Handy–Bessis bounds for the double well x⁸ − 0.1x⁶

A particle on the whole line has H = p² + V, with V = x⁸ − 0.1x⁶ and ħ = 2m = 1. V has local minima of −1.05×10⁻⁵ at x ≈ ±0.274; a local maximum of 0 at x = 0. Bound the lowest level, E₀.

Bounds, including derived ones, are rounded outwards (lower ones down, upper ones up). Widths come from the printed numbers.

The lowest state has no node, so μₜ = ∫xᵗψ dx are the moments of a positive measure. For a test function h, (H − E)h = R with
  R = −h″ + (x⁸ − 0.1x⁶ − E)h.
At E = E₀, ∫Rψ dx = 0. Taking h = xᵗ for even t gives
  μₜ₊₈ − 0.1μₜ₊₆ − Eμₜ − t(t − 1)μₜ₋₂ = 0
With μ₀ = 1, in terms of E, μ₂, μ₄ and μ₆,
  μ₈ = E + 0.1μ₆
  μ₁₀ = 2 + 0.1E + Eμ₂ + 0.01μ₆
  μ₁₂ = 0.2 + 0.01E + 12μ₂ + 0.1Eμ₂ + Eμ₄ + 0.001μ₆
  μ₁₄ = (200 + 10E + 12000μ₂ + 100Eμ₂ + 300000μ₄ + 1000Eμ₄ + μ₆ + 10000Eμ₆)/10000
  μ₁₆ = (200 + 10E + 100000E² + 12000μ₂ + 100Eμ₂ + 300000μ₄ + 1000Eμ₄ + 5600001μ₆ + 20000Eμ₆)/100000

Their Hankel matrix must be positive. For instance,
  μ₄μ₈ − μ₆² = Eμ₄ + 0.1μ₄μ₆ − μ₆² ≥ 0
  μ₆μ₁₀ − μ₈² = −E² + 2μ₆ − 0.1Eμ₆ + Eμ₂μ₆ ≥ 0
Where that fails, some h has R > 0, which the integral above forbids at E₀. At E = 0.8,
  h = x⁴ − 7x² + 13
  h″ = 12x² − 14
  R = x¹² − 7.1x¹⁰ + 13.7x⁸ − 1.3x⁶ − 0.8x⁴ − 6.4x² + 3.6
R is positive, with minimum 0.44 at x ≈ ±0.799. As h > 0 too, the local energy E + R/h exceeds E, and E₀ > 0.8 (Barta).
At E = 1.1,
  h = x⁶ + 2x⁴ − 32x² + 57
  h″ = 30x⁴ + 24x² − 64
  R = x¹⁴ + 1.9x¹² − 32.2x¹⁰ + 60.2x⁸ − 6.8x⁶ − 32.2x⁴ + 11.2x² + 1.3
R is positive, with minimum 0.31 at x ≈ ±0.807. Also h > 0, so E₀ > 1.1.
At E = 1.6,
  h = x⁶ − 15x⁴ + 75x² − 96
  h″ = 30x⁴ − 180x² + 150
  R = x¹⁴ − 15.1x¹² + 76.5x¹⁰ − 103.5x⁸ + 8x⁶ − 6x⁴ + 60x² + 3.6
R is positive, with minimum 3.6 at x = 0. Here h changes sign at x ≈ ±1.39. Kept only where h < 0, so that hR < 0, the test function is a trial state of energy below E, so E₀ < 1.6.
At E = 1.3,
  h = x⁸ − 6x⁶ − 6x⁴ + 96x² − 151
  h″ = 56x⁶ − 180x⁴ − 72x² + 192
  R = x¹⁶ − 6.1x¹⁴ − 5.4x¹² + 96.6x¹⁰ − 161.9x⁸ − 33.1x⁶ + 187.8x⁴ − 52.8x² + 4.3
R is positive, with minimum 0.42 at x ≈ ±0.390. Here h changes sign at x ≈ ±1.66, so E₀ < 1.3.
The table has the best bounds found as more moments are used, each with an exactly checked h. Diagonalization guides the search for E. The interval's width is relative to the first excitation energy, E₁ − E₀ ≈ 3.48.

moments up to | largest parity block | E₀ | width | seconds
x⁸ | 3 | ≥ −0.1 | — | 0.02
x¹⁰ | 3 | ≥ −0.1 | — | 0.02
x¹² | 4 | ≥ 0.89 | — | 0.02
x¹⁴ | 4 | [1.11, 1.51] | 0.11 | 0.03
x¹⁶ | 5 | [1.11, 1.29] | 0.052 | 0.03
x²⁰ | 6 | [1.193, 1.234] | 0.012 | 0.04
x²⁴ | 7 | [1.197, 1.2072] | 0.0029 | 0.05
x²⁸ | 8 | [1.20574, 1.2072] | 4.2×10⁻⁴ | 0.06
x³² | 9 | [1.20578, 1.20604] | 7.5×10⁻⁵ | 0.07
x⁴⁰ | 11 | [1.2059692, 1.2059742] | 1.4×10⁻⁶ | 0.1

Any positive factor may multiply both the measure and the test function, which changes the recursion. With moments up to x¹⁴, and factors scaled to the diagonalized state's size:

factor | E₀ | width
exp(−0.4x²) | [1.06, 1.56] | 0.14
exp(−x²) | [0.87, 1.31] | 0.13
exp(−2x²) | [1.07, 1.55] | 0.14
exp(−0.3x⁴) | [0.86, 1.33] | 0.14
exp(−0.6x⁴) | [0.75, 1.36] | 0.18
exp(−1.6x⁴) | ≤ 2.0 | —

None of these factors narrows the interval.

Perturbation theory about the oscillator 4x², whose lowest state is exp(−x²), multiplies that state by 1 + h₁ + h₂ + …, with
  h₁ = (785x² − 330x⁴ − 176x⁶ − 80x⁸)/2560
  h₂ = (964590900x² + 664628475x⁴ + 294573020x⁶ + 137881380x⁸ + 52467744x¹⁰ + 20534080x¹² + 4492800x¹⁴ + 672000x¹⁶)/1376256000
Its partial sums, of the terms as rounded, compare with the best bounds on E₀ as follows.

order | energy term | sum | (sum − nearer bound)/(E₁ − E₀)
0 and 1 | 355/256 ≈ 1.387 | 1.387 | 0.052
2 | ≈ −1.402 | −0.015 | −0.35
3 | ≈ 37.164 | 37.149 | 10

Let E* be the lowest level for odd states. With test functions x h,
  R = −h″ − 2x⁻¹h′ + (x⁸ − 0.1x⁶ − E)h
  μₜ₊₈ − 0.1μₜ₊₆ − Eμₜ − t(t + 1)μₜ₋₂ = 0
  μ₈ = E + 0.1μ₆
  μ₁₀ = 6 + 0.1E + Eμ₂ + 0.01μ₆
  μ₁₂ = 0.6 + 0.01E + 20μ₂ + 0.1Eμ₂ + Eμ₄ + 0.001μ₆
At E = 4.4,
  h = x¹⁰ − 20x⁸ + 30x⁶ + 1400x⁴ − 7000x² + 9510
  h′ = 10x⁹ − 160x⁷ + 180x⁵ + 5600x³ − 14000x
  h″ = 90x⁸ − 1120x⁶ + 900x⁴ + 16800x² − 14000
  R = x¹⁸ − 20.1x¹⁶ + 32x¹⁴ + 1397x¹² − 7144.4x¹⁰ + 10188x⁸ + 357x⁶ − 7420x⁴ + 2800x² + 156
R is positive, with minimum 10 at x ≈ ±0.854. Also h > 0, so E* > 4.4.
At E = 4.84,
  h = x⁸ − 3x⁶ − 30x⁴ + 157x² − 200.4
  h′ = 8x⁷ − 18x⁵ − 120x³ + 314x
  h″ = 56x⁶ − 90x⁴ − 360x² + 314
  R = x¹⁶ − 3.1x¹⁴ − 29.7x¹² + 160x¹⁰ − 220.94x⁸ − 37.44x⁶ + 271.2x⁴ − 159.88x² + 27.936
R is positive, with minimum 0.83 at x ≈ ±0.628. Here h changes sign at x ≈ ±1.69, so E* < 4.84.
Moments up to x⁴⁰ put E* in [4.6860985, 4.686114], and E* − E₀ in [3.4801243, 3.4801448].